Ground-state bootstrap of coupled anharmonic modes

On the whole of ℝ³, with ħ = 1, H = ½(p_x² + p_y² + p_z²) + V and
  V = 0.5x² + 0.5x⁴ − 2y² + 0.25y⁴ + 2z² + 0.5z⁴ − 0.5x²z² − 0.25xz − 0.5y²z.
Bound the ground energy E₀ on both sides.

Bounds, including derived ones, are rounded outwards (lower ones down, upper ones up). Widths, growth factors and percentages come from the printed numbers.

The ground state is invariant under y → −y. The partial derivatives of V are
  V_x = 2x³ − xz² + x − 0.25z
  V_y = y³ − yz − 4y
  V_z = −x²z + 2z³ − 0.5y² − 0.25x + 4z
Stationarity, ⟨[H, O]⟩ = 0, gives
  O = xp_x: ⟨p_x²⟩ = 2⟨x⁴⟩ − ⟨x²z²⟩ + ⟨x²⟩ − 0.25⟨xz⟩
  O = yp_y: ⟨p_y²⟩ = ⟨y⁴⟩ − ⟨y²z⟩ − 4⟨y²⟩
  O = zp_z: ⟨p_z²⟩ = −⟨x²z²⟩ + 2⟨z⁴⟩ − 0.5⟨y²z⟩ − 0.25⟨xz⟩ + 4⟨z²⟩
  O = p_x: 2⟨x³⟩ − ⟨xz²⟩ + ⟨x⟩ − 0.25⟨z⟩ = 0
  O = p_z: −⟨x²z⟩ + 2⟨z³⟩ − 0.5⟨y²⟩ − 0.25⟨x⟩ + 4⟨z⟩ = 0
So E₀ = ⟨ε⟩, with ε = 1.5x⁴ − 1.5x²z² + 0.75y⁴ + 1.5z⁴ − 1.25y²z + x² − 0.5xz − 4y² + 4z².

Every state has ⟨O†O⟩ ≥ 0, and the ground state also has ⟨O†[H, O]⟩ ≥ 0, as O cannot lower its energy. For O = ∂_x + W, with a polynomial W, these are ⟨P⟩ ≥ 0 and ⟨N⟩ ≥ 0, where
  P = xV_x + W² − W_x, N = ½V_xx − 2WV_x + 0.5|∇W|², and likewise in the other variables.

From below:
  O = ∂_x + 1.2x − 0.1z + 0.1x²: P₁ = 2.01x⁴ − x²z² + 0.24x³ − 0.02x²z + 2.44x² − 0.49xz + 0.01z² − 0.2x − 1.2
  O = ∂_y + 0.1y: P₂ = y⁴ − y²z − 3.99y² − 0.1
  O = ∂_z + 0.1 − 0.1x + 1.9z − 0.2x² − 0.2y² + 0.4z²: P₃ = 0.04x⁴ + 0.08x²y² − 1.16x²z² + 0.04y⁴ − 0.16y²z² + 2.16z⁴ + 0.04x³ − 0.76x²z + 0.04xy² − 0.08xz² − 1.26y²z + 1.52z³ − 0.03x² − 0.63xz − 0.04y² + 7.69z² − 0.02x − 0.42z − 1.89
  ε − 0.5P₁ − 0.5P₂ − 0.5P₃ = 0.475x⁴ − 0.04x²y² − 0.42x²z² + 0.23y⁴ + 0.08y²z² + 0.42z⁴ − 0.14x³ + 0.39x²z − 0.02xy² + 0.04xz² − 0.12y²z − 0.76z³ − 0.205x² + 0.06xz − 1.985y² + 0.15z² + 0.11x + 0.21z + 1.595
This equals −3.04 + vᵀGv, where the positive pivots of G's Gaussian elimination show that it is a sum of squares:
  v = (z², y², x², z, x, 1), G = [0.42, 0.04, −0.21, −0.38, 0.02, −0.18; 0.04, 0.23, −0.02, −0.06, −0.01, −0.9925; −0.21, −0.02, 0.475, 0.195, −0.07, −0.13; −0.38, −0.06, 0.195, 0.51, 0.03, 0.105; 0.02, −0.01, −0.07, 0.03, 0.055, 0.055; −0.18, −0.9925, −0.13, 0.105, 0.055, 4.635], pivots ≈ 0.42, 0.23, 0.37, 0.16, 0.030, 0.053
Hence E₀ ≥ −3.04.

From above:
  O = ∂_x + 2x: N₄ = −8x⁴ + 4x²z² − x² + xz − 0.5z² + 2.5
  O = ∂_y + 0.6y: N₅ = −1.2y⁴ + 1.2y²z + 6.3y² − 0.5z − 1.82
  O = ∂_z + 2.4z: N₆ = 4.8x²z² − 9.6z⁴ + 2.4y²z − 0.5x² + 1.2xz − 16.2z² + 4.88
  −ε − 0.29N₄ − 0.63N₅ − 0.24N₆ − 0.01V_x − 0.08V_z = 0.82x⁴ − 0.812x²z² + 0.006y⁴ + 0.804z⁴ − 0.02x³ + 0.08x²z + 0.01xz² − 0.082y²z − 0.16z³ − 0.59x² − 0.078xz + 0.071y² + 0.033z² + 0.01x − 0.0025z − 0.7496
This equals −1 + Σ vᵀGv:
  v = (z², y², x², z, x, 1), G = [0.804, −0.0345, −0.406, −0.08, 0.005, −0.02; −0.0345, 0.006, 0, 0.002, 0, 0.009; −0.406, 0, 0.82, 0.04, −0.01, −0.31; −0.08, 0.002, 0.04, 0.073, −0.039, −0.00125; 0.005, 0, −0.01, −0.039, 0.03, 0.005; −0.02, 0.009, −0.31, −0.00125, 0.005, 0.2504], pivots ≈ 0.80, 0.0045, 0.55, 0.065, 0.0069, 0.083
  v = (yz, y), G = [0.069, −0.043; −0.043, 0.053], pivots ≈ 0.069, 0.026
Hence E₀ ≤ 1.

Give weight 1 to x, y and z and weight 2 to each momentum. Both conditions, for all O up to a total weight, and stationarity, for products of two such O, form a semidefinite program in the moments. Its least and greatest ⟨H⟩ bound E₀, and its duals are checked exactly. The width between the bounds is relative to the zero-point energy, E₀ − min V ≈ 3.23.

constraints | free moments | lower | upper | width | seconds
⟨V⟩ with position moments only | 21 | −4.5417 | none | — | 0.02
weight 2, without ⟨O†[H, O]⟩ ≥ 0 | 18 | −2.84 | none | — | 0.04
weight 2 (13 operators) | 28 | −2.84 | 0.79 | 1.1 | 0.06
weight 3 (32 operators) | 78 | −1.45 | 0.17 | 0.50 | 0.5
weight 4 (71 operators) | 149 | −1.320 | −1.07 | 0.077 | 5
weight 5 (140 operators) | 297 | −1.3106 | −1.3051 | 0.0017 | 66

Trial states give E₀ ≤ −1.275 (Hartree product) and E₀ ≤ −1.3090 (24 oscillator states a variable). The bootstrap's upper bound passes the first at weight 5.

With constraints left out at weight 3, each bound's distance from the opposite end of the best interval, [−1.3106, −1.3090], grows by the factor in brackets:

restriction | lower | upper
no O above weight 2 mixes variables | −1.47 (×1.1) | 0.48 (×1.2)
no O above weight 2 mixes three variables | −1.45 (×1.0) | 0.17 (×1.0)
⟨O†[H, O]⟩ ≥ 0 only to weight 2, stationarity kept | −2.84 (×11) | 0.79 (×1.4)
⟨O†O⟩ only to weight 2 | −2.84 (×11) | 0.67 (×1.3)
no O of weight 3 acts on z | −1.51 (×1.4) | 0.56 (×1.3)

The same constraints bound other means. The further columns are uncertified.

mean of | certified at weight 3 | a loose optimum at weight 2, without ⟨O†[H, O]⟩ ≥ 0 | Hartree product state
x | [0.013, 0.053] | 0.038 | 0.041
z | [0.18, 0.40] | 0.42 | 0.39
x² | [0.312, 0.332] | 0.42 | 0.32
y² | [1.8, 4.1] | 4.44 | 4.01
z² | [0.279, 0.375] | 0.40 | 0.36
xz | [0.008, 0.035] | 0.031 | 0.016
y²z² | [0.69, 1.63] | 1.78 | 1.45
x⁴ | [0.282, 0.308] | 0.18 | 0.29
p_x² | [0.779, 0.809] | 0.60 | 0.78

The covariance of x and z is in [−0.014, 0.033], which leaves its sign open. The variance of x is at least 0.309, so the dipole sum rule makes its polarizability at least 4 × 0.309² ≥ 0.381. A Gaussian with variances 0.31, 0.18 and 0.21, centred at (0.04, 2, 0.39), gives E₀ ≤ −1.2390, above the best upper bound by 2.2% of the zero-point energy.